16 + 1 unequal charges on the sphere S² with the logarithmic repulsion −ln r

17 classical particles lie on the unit sphere in ℝ³: 16 of kind A with charge q = 1 and 1 of kind B with charge q = 4. A pair at chord distance r has the energy qq′ times −ln r. Enclose the lowest total energy E₀.

Bounds are rounded outwards (lower ones down, upper ones up). Unless stated otherwise, gaps come from the printed bounds.

With t = x·y = 1 − r²/2, two unit charges have f(t) = −½ ln(2 − 2t). The zonal polynomials of S² are P₁ = t, P₂ = (3t² − 1)/2, P₃ = (5t³ − 3t)/2, P₄ = (35t⁴ − 30t² + 3)/8, … By the addition theorem, Σ_ij z_i z_j P_k(t_ij) ≥ 0 for any weights z.

First take z = q. Then any h = Σ c_k P_k ≤ f with c₁, c₂, … ≥ 0 gives E₀ ≥ [400c₀ − 32h(1)]/2, as Σq = 20 and Σq² = 32. That is the Delsarte–Yudin problem for M = 25/2 ≈ 12.5 equal particles. If their low multipoles vanished, a particle's partners would have Σ t^j = M⟨t^j⟩ − 1, with the uniform average ⟨t^j⟩, that is −1, 3.1667, −1, 1.5, −1, 0.7857, … The best h of degree m touches f at the nodes t of their Gauss or Radau rule, with weights w, and proves 16 Σ w f. The table uses the unrounded t and w.
m | t (w) | f(t) | lower bound
1 | −2/23 (11.5) | −0.3883 | −71.5
2 | −1 (2.8), 0.206 (8.7) | −0.6931, −0.2310 | −63.19
3 | −0.636 (5.41), 0.401 (6.09) | −0.5927, −0.09053 | −60.13
4 | −1 (1.08), −0.432 (5.3), 0.463 (5.12) | −0.6931, −0.5261, −0.03582 | −59.53
5 | −0.936 (1.49), −0.390 (5.01), 0.469 (5) | −0.6769, −0.5113, −0.02982 | −59.49

A single h touches f at the same t for all pairs, whatever their charges. Instead give pairs of the kinds a and b their own h_ab = c_ab + Σ G_k[a, b] P_k ≤ f. If the matrices G_k are positive semidefinite, each multipole term T_k = ½ Σ_ij q_i q_j G_k[a_i, a_j] P_k(t_ij) is nonnegative, and E is a constant plus Σ_pairs qq′(f − h_ab) + Σ T_k. A certificate of degree 4, checked in interval arithmetic, is
h_AA = −0.23235 + 0.6499 P₁ + 0.2675 P₂ + 0.1156 P₃ + 0.0371 P₄
h_AB = −0.26617 + 0.5581 P₁ + 0.1614 P₂ + 0.0331 P₃ − 0.0015 P₄
The lone B has no pair of its own, and G_k[B, B] = 0.4793, 0.0974, 0.0095, 0.0001. The G_k pass an exact positivity test, with determinants 2.1×10⁻⁵, 4.5×10⁻⁶, 2.6×10⁻⁶, 1.5×10⁻⁶. The constant is qq′c_ab for each pair, less ½q² Σ_k G_k[a, a] for each particle:
E₀ ≥ 120 × (−0.23235) + 64 × (−0.26617) − 8 × 1.0701 − 8 × 0.5863 = −58.16808.

Semidefinite programs give the best certificates. The middle columns are the dual optimum's nearest shell with at least 0.05 partners, as t (partners), and are uncertified.
degree | A around A | A around B | lower bound | seconds
1 | −0.019 (15) | −0.211 (16) | −71.1 | 0.07
2 | 0.297 (11.39) | 0.006 (12.4) | −62.55 | 0.1
4 | 0.591 (6.3) | 0.15 (9.34) | −58.156 | 0.2
5 | 0.641 (5.14) | 0.227 (7.72) | −57.692 | 0.2
7 | 0.658 (4.71) | 0.244 (7.28) | −57.5902 | 0.3
12 | 0.66 (4.67) | 0.245 (7.22) | −57.5854 | 0.6
20 | 0.66 (4.67) | 0.245 (7.21) | −57.5852 | 0.98

The best of 800 numerical descents (point group Cs) has its nearest pairs in these ranges (up to four in a row).
pairs | t (partners) | energy of all such pairs
A around A | 0.74 to 0.57 (4.5), 0.49 (0.25), 0.26 (0.25), 0.16 to −0.03 (3.88) | −31.4991
A around B | 0.3 to 0.2 (7), −0.35 to −0.39 (3), −0.49 (2), −0.6 (2) | −26.0340
So −57.5852 ≤ E₀ ≤ −57.5331. Relative to the correlation energy (the 21.99 saved over random positions), the gap is 8.9% with a single h of degree 5, and with matrices 62% at degree 1, 23% at 2, 2.8% at 4, 0.72% at 5, 0.26% at 7, 0.24% at 12 and 0.24% at 20.

From unrounded values, the last gap comes from f − h on AA pairs (51%), T₆ (15%), T₉ (7%), T₃ (5%) and other terms, each no larger (22% in all). In the degree-20 certificate, the top eigenvectors of G₁, G₂, …, times the charges, weight a B 3.38, 2.26, 0.89, −0.44, −1.41 times as much as an A, against the charge ratio 4.